⁸⁷Rb in the f5/2–p3/2–p1/2–g9/2 shell model with a quadrupole force, spin 5/2

⁸⁷Rb is modelled as nine protons outside an inert ⁷⁸Ni core, in the finite basis of the orbits 0f5/2, 1p3/2, 1p1/2 and 0g9/2 at ε = 0, 1.1, 2.5 and 4 MeV. They interact only through the force −0.03 MeV·(r₁r₂/b²)² P₂(cos θ₁₂) between distinct nucleons, for oscillator orbitals of length b. Bound E, the lowest of the 3,185 levels with spin I = 5/2 and either parity.

Bounds are rounded outwards (lower ones down, upper ones up). Gaps come from the printed numbers, and each set of other percentages is rounded to sum to 100%, counting any unlisted rest.

Some diagonal elements of the interaction V, in MeV:
f5/2–f5/2, J = 0, 2, 4: −0.139, −0.014, 0.069
f5/2–p3/2, J = 1…4: −0.090, −0.002, 0.092, −0.024
f5/2–p1/2, J = 2, 3: −0.017, 0.084
p3/2–p3/2, J = 0, 2: −0.121, 0.073
p3/2–p1/2, J = 1, 2: 0.121, 0.024
p1/2–p1/2, J = 0: 0
Between J = 0 pairs in f5/2, p3/2, p1/2, g9/2, V ≈ [−0.139, −0.029, −0.145, 0; −0.029, −0.121, −0.172, 0; −0.145, −0.172, 0, 0; 0, 0, 0, −0.220].

Average over all determinants of (f5/2)⁶ (p3/2)³. Pair counts times means of the unrounded V are 15·0.028 for f5/2–f5/2, 18·0.006 for f5/2–p3/2 and 3·0.041 for p3/2–p3/2. With Σε = 3.3, this centroid, taken without regard to spin, is 3.95.

H is the sum over 36 pairs of V + (ε₁ + ε₂)/8, whose lowest eigenvalues are at least −0.178 (J = 0⁺), −0.057 (J = 2⁺), 0.037 (J = 4⁺) and 0.047 (J = 1⁺). So E ≥ 36·(−0.178) ≥ −6.41. By Sasaki's bound one pair state holds at most (9 − 1)/2 = 4 pairs, so filling the multiplets gives E ≥ 4·(−0.178) + 20·(−0.057) + 12·0.037 ≥ −1.41.

Minimizing ⟨H⟩ over two-body density matrices that obey necessary conditions gives a lower bound. Coupled to good angular momentum, the matrix has 65 entries, with ⟨I²⟩ = 35/4 (which fixes the spin only on average). D, Q and G require ⟨O†O⟩ ≥ 0 for O = aa, a†a† and a†a, and T1 and T2 require ⟨O†O + OO†⟩ ≥ 0 for a†a†a† and a†a†a, in blocks labelled by the rank and parity of O. Where a row's optimum clearly violates a block not yet imposed, one is named.
conditions | blocks, largest size | E ≥ | gap | violated eigenvalue | time
D | 13, 6 | −1.01 | 1896% | G(1⁺): −5.4 | 20 ms
DQ | 26, 6 | 3.93 | 343% | G(1⁺): −0.039 | 40 ms
DG | 29, 9 | 4.05 | 305% | Q(2⁺): −0.092 | 50 ms
DQG | 42, 9 | 4.06 | 302% | T2(1/2⁻): −0.0092 | 60 ms
+T1 | 63, 16 | 4.08 | 296% | T2(1/2⁻): −0.0052 | 0.1 s
+T2 | 88, 50 | 4.11 | 286% | – | 0.8 s
From above, diagonalization in the better parity sector (16,763 states, 0.8 s) gives 5.02. So 4.11 ≤ E ≤ 5.02 MeV, with the lower bound from the +T2 row, whose own certificate isn't printed. Gaps to that upper bound are shares of 0.318 MeV, the depth of V's lowest eigenvalue.

In the trial state, the DQG certificate's squares make up its gap of 0.96 MeV (G 97%, Q 2%, D 1%). Of its 16 G blocks, these matter most. Listed, from unrounded values, are the lowest eigenvalue at the DQ optimum, the MeV lost if the block is dropped, its squares' value in the trial state, and the main transitions in its leading square.
block | eigenvalue | loss | value | transitions
(1⁺) | −0.04 | 0.045 | 0.42 | 53% p1/2→p1/2, 37% p1/2→p3/2, 8% p3/2→f5/2
(3⁻) | −0.01 | 0.023 | <0.001 | 78% g9/2→p3/2, 22% g9/2→f5/2
(2⁺) | −0.01 | 0.0088 | 0.25 | 56% p1/2→f5/2, 22% p3/2→f5/2, 18% g9/2→g9/2
(3⁺) | −0.002 | 0.0084 | 0.19 | 85% g9/2→g9/2, 14% f5/2→f5/2
(2⁻) | −0.02 | 0.0061 | <0.001 | 100% g9/2→f5/2

The orbits' occupations (uncertified), and the number of pairs in the fullest J = 0 state:
optimum | f5/2 | p3/2 | p1/2 | g9/2 | pairs
DQ | 5.96 | 3.00 | 0.01 | 0.03 | 1.03
DQG | 5.96 | 2.98 | 0.01 | 0.05 | 0.99
+T1 | 5.96 | 2.97 | 0.01 | 0.05 | 0.99
+T2 | 5.96 | 2.98 | 0.01 | 0.05 | 0.99
diagonalization | 5.01 | 3.97 | 0.02 | 0 | 0.99

The lowest level of each of these spins, with the same H, has these two lower bounds and upper bound:
I | DQG | +T2 | E ≤
1/2 | 4.16 | 4.42 | 5.43
3/2 | 3.92 | 3.92 | 3.94
5/2 | 4.06 | 4.11 | 5.02
7/2 | 4.27 | 4.37 | 6.62
9/2 | 4.55 | 4.71 | 6.46
11/2 | 4.89 | 5.12 | 6.74
13/2 | 5.29 | 5.61 | 6.73
Above the I = 3/2 level, I = 5/2 lies at 0.17 to 1.10, I = 1/2 lies at 0.48 to 1.51 and I = 9/2 lies at 0.77 to 2.54 MeV, and I = 7/2, 11/2 and 13/2 lie above it too. A mixture of the I = 3/2 and 13/2 trial states has the same ⟨I²⟩ as I = 5/2 and an energy of at most 4.25, so no further positivity condition could lift that spin's bound above that energy.